Bounds on the charge dispersion of a superconducting island with Josephson energy −30 cos φ − 0.6 cos 3φ + 1.2 cos 4φ + 5 cos 6φ

A superconducting island has H = 4(n − g)² + V in units of its charging energy e²/2C, with V = −30 cos φ − 0.6 cos 3φ + 1.2 cos 4φ + 5 cos 6φ. The phase φ has period 2π, and n = −i d/dφ counts Cooper pairs, with no cut-off. The offset charge is g. Bound the charge dispersion, Δ, which is the ground energy at g = ½ minus that at g = 0.

Bounds, including derived ones, are rounded outwards (lower ones down, upper ones up). The relative width of Δ's interval comes from the printed numbers.

Gauging g away makes ψ periodic at g = 0 and antiperiodic at g = ½. Let E₀ be the lowest periodic level, and E₊ and E₋ the lowest even and odd antiperiodic ones, so that Δ = min(E₊, E₋) − E₀. In z = cos φ, V = 160z⁶ − 230.4z⁴ − 2.4z³ + 80.4z² − 28.2z − 3.8. Each of these states has the sign of a known function G, so μₜ = ∫zᵗ Gψ dφ are moments of a positive measure (Handy and Bessis). Write (H − E)Gh = GR, with primes for d/dz. Then ∫GRψ = 0 for h = zᵗ is their recursion, and their Hankel minors are nonnegative.
For E₀, with G = 1 and μ₀ = 1:
  R = (4z² − 4)h″ + 4zh′ + (160z⁶ − 230.4z⁴ − 2.4z³ + 80.4z² − 28.2z − 3.8 − E)h
  160μₜ₊₆ − 230.4μₜ₊₄ − 2.4μₜ₊₃ + 80.4μₜ₊₂ − 28.2μₜ₊₁ + [0.2(20t² − 19) − E]μₜ − 4t(t − 1)μₜ₋₂ = 0
  μ₆ = (19 + 5E + 141μ₁ − 402μ₂ + 12μ₃ + 1152μ₄)/800
  μ₇ = (−μ₁ + 5Eμ₁ + 141μ₂ − 402μ₃ + 12μ₄ + 1152μ₅)/800
  μ₈ = (1684 + 180E + 5076μ₁ − 15997μ₂ + 125Eμ₂ + 3957μ₃ + 31422μ₄ + 300μ₅)/20000
  μ₄μ₆ − μ₅² = (19μ₄ + 5Eμ₄ + 141μ₁μ₄ − 402μ₂μ₄ + 12μ₃μ₄ + 1152μ₄² − 800μ₅²)/800 ≥ 0
For E₊, with G = cos(φ/2) and μ₀ = 1:
  R = (4z² − 4)h″ + (8z − 4)h′ + (160z⁶ − 230.4z⁴ − 2.4z³ + 80.4z² − 28.2z − 2.8 − E)h
  160μₜ₊₆ − 230.4μₜ₊₄ − 2.4μₜ₊₃ + 80.4μₜ₊₂ − 28.2μₜ₊₁ + [0.4(10t² + 10t − 7) − E]μₜ − 4tμₜ₋₁ − 4t(t − 1)μₜ₋₂ = 0
  μ₆ = (14 + 5E + 141μ₁ − 402μ₂ + 12μ₃ + 1152μ₄)/800
  μ₇ = (20 − 26μ₁ + 5Eμ₁ + 141μ₂ − 402μ₃ + 12μ₄ + 1152μ₅)/800
  μ₈ = (1504 + 180E + 6076μ₁ − 17122μ₂ + 125Eμ₂ + 3957μ₃ + 31422μ₄ + 300μ₅)/20000
  μ₄μ₆ − μ₅² = (14μ₄ + 5Eμ₄ + 141μ₁μ₄ − 402μ₂μ₄ + 12μ₃μ₄ + 1152μ₄² − 800μ₅²)/800 ≥ 0
For E₋, with G = sin(φ/2) and μ₀ = 1:
  R = (4z² − 4)h″ + (8z + 4)h′ + (160z⁶ − 230.4z⁴ − 2.4z³ + 80.4z² − 28.2z − 2.8 − E)h
  160μₜ₊₆ − 230.4μₜ₊₄ − 2.4μₜ₊₃ + 80.4μₜ₊₂ − 28.2μₜ₊₁ + [0.4(10t² + 10t − 7) − E]μₜ + 4tμₜ₋₁ − 4t(t − 1)μₜ₋₂ = 0
  μ₆ = (14 + 5E + 141μ₁ − 402μ₂ + 12μ₃ + 1152μ₄)/800
  μ₇ = (−20 − 26μ₁ + 5Eμ₁ + 141μ₂ − 402μ₃ + 12μ₄ + 1152μ₅)/800
  μ₈ = (1504 + 180E + 4076μ₁ − 17122μ₂ + 125Eμ₂ + 3957μ₃ + 31422μ₄ + 300μ₅)/20000
  μ₄μ₆ − μ₅² = (14μ₄ + 5Eμ₄ + 141μ₁μ₄ − 402μ₂μ₄ + 12μ₃μ₄ + 1152μ₄² − 800μ₅²)/800 ≥ 0

An h with R > 0 contradicts this, and so excludes E. For G = 1 and E = −20.6,
  h = z⁶ − 1.4z⁴ − 0.3z³ − 0.1z² − 0.5z
  h′ = 6z⁵ − 5.6z³ − 0.9z² − 0.2z − 0.5
  h″ = 30z⁴ − 16.8z² − 1.8z − 0.2
  R = 160z¹² − 454.4z¹⁰ − 50.4z⁹ + 386.96z⁸ − 35.72z⁷ + 72z⁶ + 130.8z⁵ − 231.5z⁴ − 53.22z³ + 78.02z² − 3.2z + 0.8
R is positive for −1 < z < 1, with minimum 0.035 at z ≈ 0.726. Here h changes sign at z = 0. Kept only where h < 0, so that hR < 0, the test function is a trial state of energy below E, so E₀ < −20.6.
For G = cos(φ/2) and E = −23.6,
  h = −z⁶ + 2z⁴ − z³ + 0.5z² + 0.334
  h′ = −6z⁵ + 8z³ − 3z² + z
  h″ = −30z⁴ + 24z² − 6z + 1
  R = −160z¹² + 550.4z¹⁰ − 157.6z⁹ − 461.2z⁸ + 253.8z⁷ − 87.36z⁶ − 114z⁵ + 313.0464z⁴ − 115.7016z³ − 34.7464z² + 10.5812z + 2.9472
R is positive for −1 < z < 1, with minimum 0.019 at z ≈ 0.948. As h > 0 too, the local energy E + R/h exceeds E, and E₊ > −23.6 (Barta).
The table has the best bounds found as more moments are used, each with an exactly checked h. Diagonalization guides the search for E.

moments up to | E₀ | E₊ | E₋ | Δ | seconds
z⁶ | [−32.0, 37.0] | [−31.0, 37.9] | [−31.0, 38.0] | ≤ 69.9 | 0.08
z⁸ | [−27.9, −16.1] | [−27.8, −17.0] | [−16.9, 0.4] | ≤ 10.9 | 0.1
z¹⁰ | [−27.3, −17.7] | [−26.7, −18.4] | [−11.6, −3.0] | ≤ 8.9 | 0.1
z¹² | [−23.8, −21.2] | [−23.4, −21.9] | [−10.8, −4.8] | ≤ 1.9 | 0.1
z¹⁶ | [−22.71, −22.56] | [−22.69, −22.58] | [−8.783, −8.696] | ≤ 0.13 | 0.2
z²⁰ | [−22.63589, −22.63489] | [−22.63581, −22.63490] | [−8.7359, −8.7305] | ≤ 0.00099 | 0.4
z²⁴ | [−22.635432, −22.635345] | [−22.635376, −22.635335] | [−8.73316, −8.73299] | ≤ 0.000097 | 0.6
z²⁸ | [−22.6353894, −22.6353881] | [−22.63535528, −22.63535449] | [−8.73307974, −8.73307923] | [0.00003282, 0.00003491] | 0.9
z³² | [−22.6353887981, −22.6353887954] | [−22.6353548934, −22.6353548912] | [−8.733079470, −8.733079452] | [0.0000339020, 0.0000339069] | 1

The last interval for Δ has a width of 1.4×10⁻⁴ times its midpoint. At g = ½ the ground state is even about φ = 0 in this gauge, and the first excitation energy lies in [13.9022754212, 13.9022754414].

The same method gives Δ as the capacitance is scaled, with V and the unit of energy kept. The factors 2 and 3 were not tried, as diagonalization gives too small a Δ there.

factor | Δ
0.5 | [0.00364798, 0.00364834]
1 | [0.0000339020, 0.0000339069]